A ladder of bounds on the lowest ¹A′, ³A′ and ³A″ levels of LiHeH⁴⁺ (isosceles triangle with apex angle 45°, R = 1.25 bohr)

Two electrons move in the continuum around fixed nuclei: He and H are each a distance R from Li, at an angle of 45°, where R = 1.25. In atomic units Ĥ = h₁ + h₂ + 1/r₁₂, with h = −∇²/2 − 2/r_He − 3/r_Li − 1/r_H. Energies omit the nuclear repulsion, 2/0.9567 + 3/1.25 + 6/1.25 ≈ 9.291. The point group is Cs, with He at (0.70, 0, 0), Li at (−0.52, −0.26, 0) and H at (0.16, 0.79, 0). In each of the sectors ¹A′ (totally symmetric), ³A′ and ³A″ (transforming like z), the levels are E₀ ≤ E₁ ≤ …, with each multiplet counted once. Enclose E₀.

Bounds are rounded outwards (lower ones and ρ down, upper ones up). Percentage gaps come from the printed numbers.

The simplest bound unites the centres. With the hydrogen-like g_A = −∇²/2 − 6/r_A, h = (1/3)g_He + (1/2)g_Li + (1/6)g_H, so dropping the repulsion and filling each g's shells gives at least −36 for singlets (1s²) and −22.5 for triplets (1s 2s). The states of h below −1.5 are counted by the eigenvalues above 1 of its Birman–Schwinger kernel. Expanding that in 1518 Sturmians, with a bound on the rest, shows that eigenvalue number 14 is at most 0.948, so there are only 13: 9×a′ + 4×a″. Gaussian orbitals |i⟩ approximate those, and 6×a′ + 3×a″ more allow for correlation. Bounds on their residuals prove h ≥ Σ eᵢ|i⟩⟨i| − 1.5(1 − P), where P projects on all 22. These are the main ones used below, with their radius about the centre of charge, their mean inverse distance from each kind of centre (which shows where they sit) and their e:

orbital | √⟨r²⟩ | ⟨1/r_He⟩ | ⟨1/r_Li⟩ | ⟨1/r_H⟩ | e
1a′ | 0.753 | 0.98 | 2.77 | 0.90 | −7.048
2a′ | 0.954 | 2.01 | 1.22 | 1.14 | −5.082
3a′ | 1.22 | 0.97 | 0.88 | 1.29 | −3.502
1a″ | 1.32 | 0.81 | 0.91 | 0.77 | −3.145
4a′ | 1.9 | 0.60 | 0.84 | 0.57 | −2.594
5a′ | 1.6 | 0.90 | 0.85 | 0.71 | −2.308
2a″ | 1.9 | 0.65 | 0.66 | 0.60 | −1.987
3a″ | 2.1 | 0.54 | 0.55 | 0.57 | −1.802
4a″ | 2.8 | 0.45 | 0.48 | 0.43 | −1.578

¹A′ has 15·16/2 (a′⊗a′) + 7·8/2 (a″⊗a″) = 148 configurations. ³A′ has 15·14/2 (a′⊗a′) + 7·6/2 (a″⊗a″) = 126 configurations. ³A″ has 15·7 (a′⊗a″) = 105 configurations. Without repulsion a configuration has its bare energy, the sum of its e. A state with an electron outside P is only known to lie above −7.048 − 1.5 = −8.548, a ceiling on every bound from these orbitals. Bazley's projection restores part of the repulsion: by Cauchy–Schwarz, 1/r₁₂ is at least the operator that is (Q r₁₂ Q)⁻¹ on a set Q of configurations and 0 elsewhere, so that replacement lowers every level.

Alone in Q, a configuration is lifted by 1/⟨r₁₂⟩, which is less than its true ⟨1/r₁₂⟩, while the others stay at their bare energies. The lowest few are:

sector | configuration | bare | ⟨r₁₂⟩ | bare + 1/⟨r₁₂⟩ | ⟨1/r₁₂⟩
¹A′ | (1a′)² | −7.048 − 7.048 = −14.096 | 0.7995 | −12.85 | 1.72
¹A′ | 1a′ 2a′ | −7.048 − 5.082 = −12.130 | 1.102 | −11.22 | 1.28
¹A′ | 1a′ 3a′ | −7.048 − 3.502 = −10.550 | 1.311 | −9.79 | 0.969
¹A′ | (2a′)² | −5.082 − 5.082 = −10.164 | 1.089 | −9.25 | 1.28
³A′ | 1a′ 2a′ | −7.048 − 5.082 = −12.130 | 1.377 | −11.40 | 0.818
³A′ | 1a′ 3a′ | −7.048 − 3.502 = −10.550 | 1.443 | −9.86 | 0.801
³A′ | 1a′ 4a′ | −7.048 − 2.594 = −9.642 | 1.760 | −9.07 | 0.671
³A′ | 1a′ 5a′ | −7.048 − 2.308 = −9.356 | 1.684 | −8.76 | 0.723
³A″ | 1a′ 1a″ | −7.048 − 3.145 = −10.193 | 1.458 | −9.51 | 0.804
³A″ | 1a′ 2a″ | −7.048 − 1.987 = −9.035 | 1.936 | −8.52 | 0.619
³A″ | 1a′ 3a″ | −7.048 − 1.802 = −8.850 | 2.118 | −8.38 | 0.546
³A″ | 1a′ 4a″ | −7.048 − 1.578 = −8.626 | 2.735 | −8.26 | 0.451

With Q made of all configurations of the lowest orbitals (9.4 s in all), each sector's first two levels are bounded as follows:

orbitals | size of Q in ¹A′ | E₀ ≥ | E₁ ≥ | size of Q in ³A′ | E₀ ≥ | E₁ ≥ | size of Q in ³A″ | E₀ ≥ | E₁ ≥
1 | 1 | −12.846 | −12.130 | 0 | −12.130 | −10.550 | 0 | −10.193 | −9.035
2 | 3 | −12.802 | −11.132 | 1 | −11.404 | −10.550 | 0 | −10.193 | −9.035
3 | 6 | −12.797 | −11.129 | 3 | −11.404 | −9.858 | 0 | −10.193 | −9.035
4 | 7 | −12.793 | −11.129 | 3 | −11.404 | −9.858 | 3 | −9.507 | −9.035
6 | 16 | −12.765 | −11.103 | 10 | −11.384 | −9.849 | 5 | −9.500 | −9.035
9 | 31 | −12.757 | −11.081 | 22 | −11.377 | −9.842 | 14 | −9.492 | −8.850
13 | 55 | −12.754 | −11.080 | 42 | −11.377 | −9.827 | 36 | −9.475 | ceiling
17 | 93 | −12.706 | −11.036 | 76 | −11.354 | −9.816 | 60 | −9.467 | ceiling
22 | 148 | −12.658 | −10.979 | 126 | −11.341 | −9.792 | 105 | −9.440 | ceiling

For a normalized ψ of K symmetrized correlated Gaussians, λ = ⟨Ĥ⟩ is an upper bound and r = (Ĥ − λ)ψ is the residual. If λ < ρ ≤ E₁, then (Ĥ − E₀)(Ĥ − ρ) ≥ 0, which gives Temple's E₀ ≥ λ − ‖r‖²/(ρ − λ). Even with half its kinetic energy, h is certified to stay above −12.2. So with T the electrons' kinetic energy and any s > 0, Ĥ + c ≥ (T + s)/2 for c = 24.4 + s/2. Dividing the product by Ĥ + c discounts the residual's short wavelengths, and gives the weighted bound E₀ ≥ λ − μ(ρ + c)/(ρ − λ) for a certified μ ≥ 2⟨r|(T + s)⁻¹|r⟩. Both norms are rounded up far enough to cover the rounding of λ.

¹A′ has ρ = −10.979, s = 5 and c = 26.9:

K | λ | ‖r‖² | μ | Temple's bound | weighted bound | seconds
4 | −12.387 | 25.8 | 0.281 | −30.8 | −15.565 | 0.09
8 | −12.507 | 16.3 | 0.0976 | −23.2 | −13.524 | 0.2
16 | −12.545 | 9.76 | 0.0271 | −18.78 | −12.821 | 0.4
32 | −12.5561 | 5.40 | 0.00550 | −15.99 | −12.6117 | 0.9
64 | −12.55810 | 2.27 | 0.000693 | −14.00 | −12.56509 | 2.8
128 | −12.558348 | 0.943 | 7.87×10⁻⁵ | −13.156 | −12.559142 | 8.8
256 | −12.558375 | 0.412 | 1.01×10⁻⁵ | −12.820 | −12.558477 | 30

In the last row ρ − λ = 1.579375, so the weighted bound subtracts 1.01×10⁻⁵·15.921/1.579375 ≤ 0.000102.

³A′ has ρ = −9.792, s = 5 and c = 26.9:

K | λ | ‖r‖² | μ | Temple's bound | weighted bound | seconds
4 | −11.196 | 22.5 | 0.208 | −27.3 | −13.731 | 0.07
8 | −11.272 | 17.4 | 0.0979 | −23.1 | −12.404 | 0.2
16 | −11.312 | 9.38 | 0.0248 | −17.49 | −11.592 | 0.3
32 | −11.3229 | 4.80 | 0.00529 | −14.46 | −11.3821 | 0.8
64 | −11.32500 | 2.30 | 0.000669 | −12.83 | −11.33247 | 2.4
128 | −11.325244 | 0.821 | 8.35×10⁻⁵ | −11.861 | −11.326176 | 7.8
256 | −11.325273 | 0.375 | 1.09×10⁻⁵ | −11.570 | −11.325395 | 29

In the last row ρ − λ = 1.533273, so the weighted bound subtracts 1.09×10⁻⁵·17.108/1.533273 ≤ 0.000122.

³A″ has ρ = −8.548, s = 5 and c = 26.9:

K | λ | ‖r‖² | μ | Temple's bound | weighted bound | seconds
4 | −9.324 | 15.5 | 0.137 | −29.3 | −12.564 | 0.1
8 | −9.392 | 8.92 | 0.0455 | −20.0 | −10.382 | 0.3
16 | −9.415 | 6.61 | 0.0175 | −17.04 | −9.786 | 0.6
32 | −9.4237 | 2.61 | 0.00309 | −12.41 | −9.4885 | 1.5
64 | −9.4249 | 1.19 | 0.000817 | −10.79 | −9.4420 | 3.8
128 | −9.42519 | 0.566 | 0.000154 | −10.071 | −9.42842 | 13
256 | −9.425246 | 0.483 | 3.74×10⁻⁵ | −9.976 | −9.426029 | 45

In the last row ρ − λ = 0.877246, so the weighted bound subtracts 3.74×10⁻⁵·18.352/0.877246 ≤ 0.000783.

Here are the lower bounds together. In brackets is each one's gap to the best upper bound, relative to the ionization energy (the ion's ground energy, from a separate trial function, less this level's upper bound: −7.046 + 12.558 = 5.512 for ¹A′, −7.046 + 11.325 = 4.279 for ³A′, −7.046 + 9.425 = 2.379 for ³A″).

method | ¹A′ | ³A′ | ³A″
united centres | −36 (425%) | −22.5 (261%) | −22.5 (550%)
bare | −14.096 (28%) | −12.130 (19%) | −10.193 (32%)
Bazley, one configuration | −12.846 (5.2%) | −11.404 (1.8%) | −9.508 (3.5%)
Bazley, 22 orbitals | −12.658 (1.8%) | −11.341 (0.37%) | −9.440 (0.62%)
Temple | −12.820 (4.7%) | −11.570 (5.7%) | −9.976 (23%)
weighted | −12.558477 (0.0019%) | −11.325395 (0.0029%) | −9.426029 (0.033%)
E₀ ∈ | [−12.558477, −12.558375] | [−11.325395, −11.325273] | [−9.426029, −9.425246]

³A′ − ¹A′ is in [1.232980, 1.233204], and the first row whose bound on ³A′ proves that order is "bare". ³A″ − ¹A′ is in [3.132346, 3.133231], and the first row whose bound on ³A″ proves that order is "bare". Adding at least 9.290 for the centres puts ¹A′ above −3.269, at least 3.953 above separated ground-state Li⁺ + He²⁺ + H⁺ (at most −(3 − 5/16)² ≤ −7.222, by a screened 1s² trial function). Adding at least 9.290 for the centres puts ³A′ above −2.036, at least 4.464 above separated ground-state Li²⁺ + He⁺ + H⁺ (−9/2 − 2 = −6.5). The lowest triplet is ³A′, as the same methods give ³A″ ≥ −9.426029. The last trial functions have these means, which are not bounds (Σ runs over the electrons, and equivalent centres are averaged):

state | kinetic energy | r₁₂ | 1/r₁₂ | Σ1/r_He | Σ1/r_Li | Σ1/r_H
¹A′ | 6.714 | 0.986 | 1.353 | 2.229 | 4.753 | 1.909
³A′ | 7.617 | 1.43 | 0.783 | 2.962 | 3.927 | 2.020
³A″ | 5.627 | 1.61 | 0.726 | 1.765 | 3.536 | 1.641